Grand potential of free fermions on the king's-move lattice with two types of bond at T = 1/2

The infinite king's-move lattice has a site at each integer (r₁,r₂). Sites that differ by (1,0), (1,−1) or (1,1) share a bond of type 1, and those that differ by (0,1) share a bond of type 2. Spinless fermions hop with the one-particle matrix h, whose elements are −2 on type 1 and −1 on type 2, at zero chemical potential. With Boltzmann's constant 1, bound W = −T ln 2 − Ω, where Ω is the grand potential per site.

Bounds are rounded outwards (lower ones down, upper ones up), and the gaps between them come from the printed numbers.

Over h's eigenvalues ε, Ω = ⟨ε⟩/2 − T⟨ln 2cosh(ε/2T)⟩. So W is the mean of g(x) = (1/2) ln cosh(√x) over the spectrum of x = h². As a sum of T ln(1 + x/ν²) over Matsubara frequencies ν, g has derivatives of alternating sign. The largest absolute row sum of h is 14, so x ≤ 196.

Summing the squares in a row of hᵏ gives the diagonal of h²ᵏ.
h²: 6×2² + 2×1² = 26; h⁴: 26² + 2×16² + 2×12² + 2×9² + 6×8² + 12×4² = 2214; h⁶: 2×180² + 4×162² + 2×99² + 96² + 4×78² + 2×56² + 12×48² + 4×30² + 2×25² + 8×24² + 4×12² + 4×8² = 267140.

For k = 0, 1, …, the moments mₖ = ⟨xᵏ⟩ begin 1, 26, 2214, 267140, 37732870, 5806405836, 940881451356. The means of (196 − x)xᵏ begin 170, 2882, 166804, 14626570, 1589236684, 197174092500.

A Gauss, Radau or Lobatto rule replaces the spectrum by a few weighted nodes with the same moments up to order K, fixing none, one or both ends of x's range as nodes. The others are the roots of a polynomial that is orthogonal under the weight which vanishes at those ends. The rule integrates a Hermite interpolant of g, whose remainder has one sign, so rules with a node at 0 give lower bounds and the others upper bounds.
K = 1: Lobatto gives (85/98) g(0) + (13/98) g(196), so W ≥ 0.882.
   Gauss gives g(26), so W ≤ 2.203.
K = 2: Radau gives (769/1107) g(0) + (338/1107) g(1107/13), so W ≥ 1.302.
   Radau gives 0.9495 g(1441/85) + 0.05053 g(196) ≈ 1.626 + 0.336, so W ≤ 1.962.
K = 3: Lobatto gives 0.6133 g(0) + 0.3605 g(7582/131) + 0.02620 g(196) ≈ 0 + 1.246 + 0.174, so W ≥ 1.420.
   Gauss, from the roots of 769x² − 104788x + 1021922, gives 0.865989 g(10.5726) + 0.13401 g(125.69) ≈ 1.1084 + 0.7048, so W ≤ 1.814.
K = 4: Radau, from the roots of x² − 190.624x + 5957.79, gives 0.53972 g(0) + 0.38993 g(39.40) + 0.070346 g(151.23) ≈ 0 + 1.0886 + 0.4082, so W ≥ 1.496.
   Radau, from the roots of 217943x² − 21802041x + 155763047, gives 0.8047 g(7.744) + 0.1785 g(92.29) + 0.01679 g(196) ≈ 0.842 + 0.796 + 0.112, so W ≤ 1.750.

Gaps are relative to the last row's midpoint, W ≈ 1.62, and some odd K are skipped.
K | W ≥ | W ≤ | gap/W
5 | 1.535 | 1.706 | 11%
6 | 1.564 | 1.684 | 7.4%
7 | 1.580 | 1.665 | 5.2%
8 | 1.592 | 1.653 | 3.8%
10 | 1.606 | 1.639 | 2.0%
12 | 1.614 | 1.633 | 1.2%
14 | 1.6184 | 1.6285 | 0.62%
16 | 1.6206 | 1.6264 | 0.36%
18 | 1.6219 | 1.6253 | 0.21%
20 | 1.6226 | 1.6246 | 0.12%
These rules and 20 exact moments took 0.2 s. The high-temperature series begins 13/2 − 369/4 + 26714/9 − 9163697/72 ≈ −124391, with growing terms. Over a range of T, K = 8 gives:
T | W ≥ | W ≤
2 | 1.05955 | 1.05987
1 | 1.385 | 1.397
1/2 | 1.592 | 1.653
1/4 | 1.699 | 1.817
1/8 | 1.753 | 1.904

The derivatives of ½√x tanh(√x/2T) and of √x alternate too. At K = 20, the first gives the energy −1.8930 ≤ ⟨H − μN⟩ ≤ −1.8830 per site, hence for the entropy s = (⟨H − μN⟩ − Ω)/T, 0.152 ≤ s ≤ 0.177. The second gives −1.943 ≤ Ω ≤ −1.899 at T = 0.